Coupled CH₃ and CD₃ tops in isobutyryl fluoride

In isobutyryl fluoride (SMILES CC(C)C(=O)F), with the dihedral O–C–C–H near 120°, top 1 is a CH₃ on C and top 2 a CD₃ on C, with top 1 nearer to the F atom. Let φᵢ be top i's angle from the potential's minimum, right-handed about the bond that points out to it. With pᵢ = −i∂/∂φᵢ, yᵢ = 1 − cos 3φᵢ and sᵢ = sin 3φᵢ, the model on the torus is, in cm⁻¹,

H = 5.36p₁² + 2.77p₂² − 0.07p₁p₂ + 572y₁ + 546y₂ + 62y₁y₂ − 72s₁s₂.

The potential was fitted to MP2/def2-TZVP energies of relaxed structures (rms error 10 cm⁻¹), and the kinetic terms come from the moments of inertia; the rounded numbers define H. Each pᵢ is conserved modulo 3. Let E(σ₁,σ₂) be the lowest level with pᵢ ≡ σᵢ, and bound E(0,0), E(1,0), E(0,1), E(1,1) and E(1,−1) well enough to order them. All claims are about this model, not about experiment.

Bounds, including derived ones and the separated tops' levels, are rounded outwards (lower ones down, upper ones up), unless marked ≈. The percentage comes from the printed numbers.

First separate the tops, using −0.07p₁p₂ ≥ −0.035(p₁² + p₂²), 62y₁y₂ ≥ 0 and −72s₁s₂ ≥ −36(s₁² + s₂²). Then H ≥ h₁ + h₂, with h₁ = 5.325p₁² + 572y₁ − 36s₁² and h₂ = 2.735p₂² + 546y₂ − 36s₂². Plane waves with a bounded tail give their two lowest levels from below: h₁ has 107.57 and 318.457 for σ = 0, and 107.57 and 318.456 for σ = ±1; h₂ has 75.468 and 224.406 for σ = 0, and 75.468 and 224.406 for σ = ±1. The sum of the two tops' lowest levels bounds a sector's lowest level. The smaller sum with one top excited, β, bounds its next level.

In every sector the separable bound is 183.038, and β = 331.976.

Against the upper bound E(0,0) ≤ 195.479762 found below, this is 12.4 too low (6.3% of E(0,0), in 400 ms), whereas the product state closest to the last Ritz vector below gives E(0,0) ≤ 195.75, 0.27 higher. Switching on one coupling at a time (uncertified), −0.07p₁p₂ moves the level by −0.0019 and leaves a slack of 0.87; 62y₁y₂ moves the level by 0.48 and leaves a slack of 0.48; −72s₁s₂ moves the level by −0.32 and leaves a slack of 11.

In waves with pᵢ = σᵢ + 3kᵢ, the diagonal is the kinetic energy plus 1180, and the elements for a step in (p₁, p₂) are −317 for ±(3, 0), −304 for ±(0, 3), 33.5 for ±(3, 3) and −2.5 for ±(3, −3). Keep |kᵢ| ≤ M. The Ritz vector's mean and variance, evaluated exactly, go into Temple's inequality with β. In the table it first beats the separable bound at M = 4, where it is 195.826 − 353.65/(331.976 − 195.826) ≈ 193.23 for E(0,0). Differences between sectors are taken before the levels' bounds are rounded.

M | E(0,0) | E(1,0) − E(0,0) | E(0,1) − E(0,0) | E(1,1) − E(1,−1) | time
1 | no bound | no bound | no bound | no bound | 10 ms
2 | [54, 227] | [−180, 175] | [−176, 174] | [−187, 187] | 30 ms
3 | [175, 200] | [−26, 25] | [−26, 25] | [−29, 29] | 40 ms
4 | [193.2, 195.9] | [−2.9, 2.7] | [−3.1, 2.8] | [−3.5, 3.5] | 60 ms
5 | [195.32, 195.50] | [−0.19, 0.18] | [−0.24, 0.19] | [−0.26, 0.26] | 80 ms
6 | [195.4728, 195.4804] | [−0.008, 0.008] | [−0.012, 0.008] | [−0.013, 0.013] | 100 ms
7 | [195.47956, 195.47978] | [−0.00021, 0.00022] | [−0.00038, 0.00023] | [−0.00040, 0.00040] | 100 ms
8 | [195.479757, 195.479762] | [0.38×10⁻⁵, 1.16×10⁻⁵] | [−8×10⁻⁶, 5×10⁻⁶] | [−9×10⁻⁶, 9×10⁻⁶] | 200 ms
9 | [195.479761, 195.479762] | [7.716×10⁻⁶, 7.813×10⁻⁶] | [−1.1×10⁻⁷, 0.6×10⁻⁷] | [−1.2×10⁻⁷, 1.2×10⁻⁷] | 300 ms
10 | [195.479761, 195.479762] | [7.7641×10⁻⁶, 7.7651×10⁻⁶] | [4.5×10⁻⁹, 6.1×10⁻⁹] | [−1.2×10⁻⁹, 1.2×10⁻⁹] | 500 ms
11 | [195.479761, 195.479762] | [7.7645×10⁻⁶, 7.7646×10⁻⁶] | [5.612×10⁻⁹, 5.623×10⁻⁹] | [−8×10⁻¹², 8×10⁻¹²] | 400 ms
12 | [195.479761, 195.479762] | [7.7645×10⁻⁶, 7.7646×10⁻⁶] | [5.6200×10⁻⁹, 5.6201×10⁻⁹] | [−4.0×10⁻¹⁴, 4.0×10⁻¹⁴] | 700 ms
13 | [195.479761, 195.479762] | [7.7645×10⁻⁶, 7.7646×10⁻⁶] | [5.6200×10⁻⁹, 5.6201×10⁻⁹] | [−3.8×10⁻¹⁶, −0.7×10⁻¹⁶] | 800 ms

The sign of E(1,0) − E(0,0) is fixed at M = 8, the sign of E(0,1) − E(0,0) is fixed at M = 10 and the sign of E(1,1) − E(1,−1) is fixed at M = 13. The last row's bounds also put E(1,0) − E(0,1) in [7.7589×10⁻⁶, 7.7590×10⁻⁶] and E(1,1) − E(1,0) in [5.6200×10⁻⁹, 5.6201×10⁻⁹], so the order in isobutyryl fluoride is E(0,0) < E(0,1) < E(1,0) < E(1,1) < E(1,−1). The splitting E(1,0) − E(0,0) is 232.77 to 232.78 kHz. For independent tops the splittings would add; here the mean of E(1,±1) departs from that by an amount in [3.9×10⁻¹⁶, 7.8×10⁻¹⁶]. Alone, and uncertified, −0.07p₁p₂ would make E(1,1) − E(1,−1) equal to −1.8×10⁻¹⁶, and −72s₁s₂ to 1.3×10⁻¹⁷.

Gaps and ratios use the printed bounds unless stated. Intermediate decimals and uncertified values are each rounded from full precision. The conclusions use the row M = 13.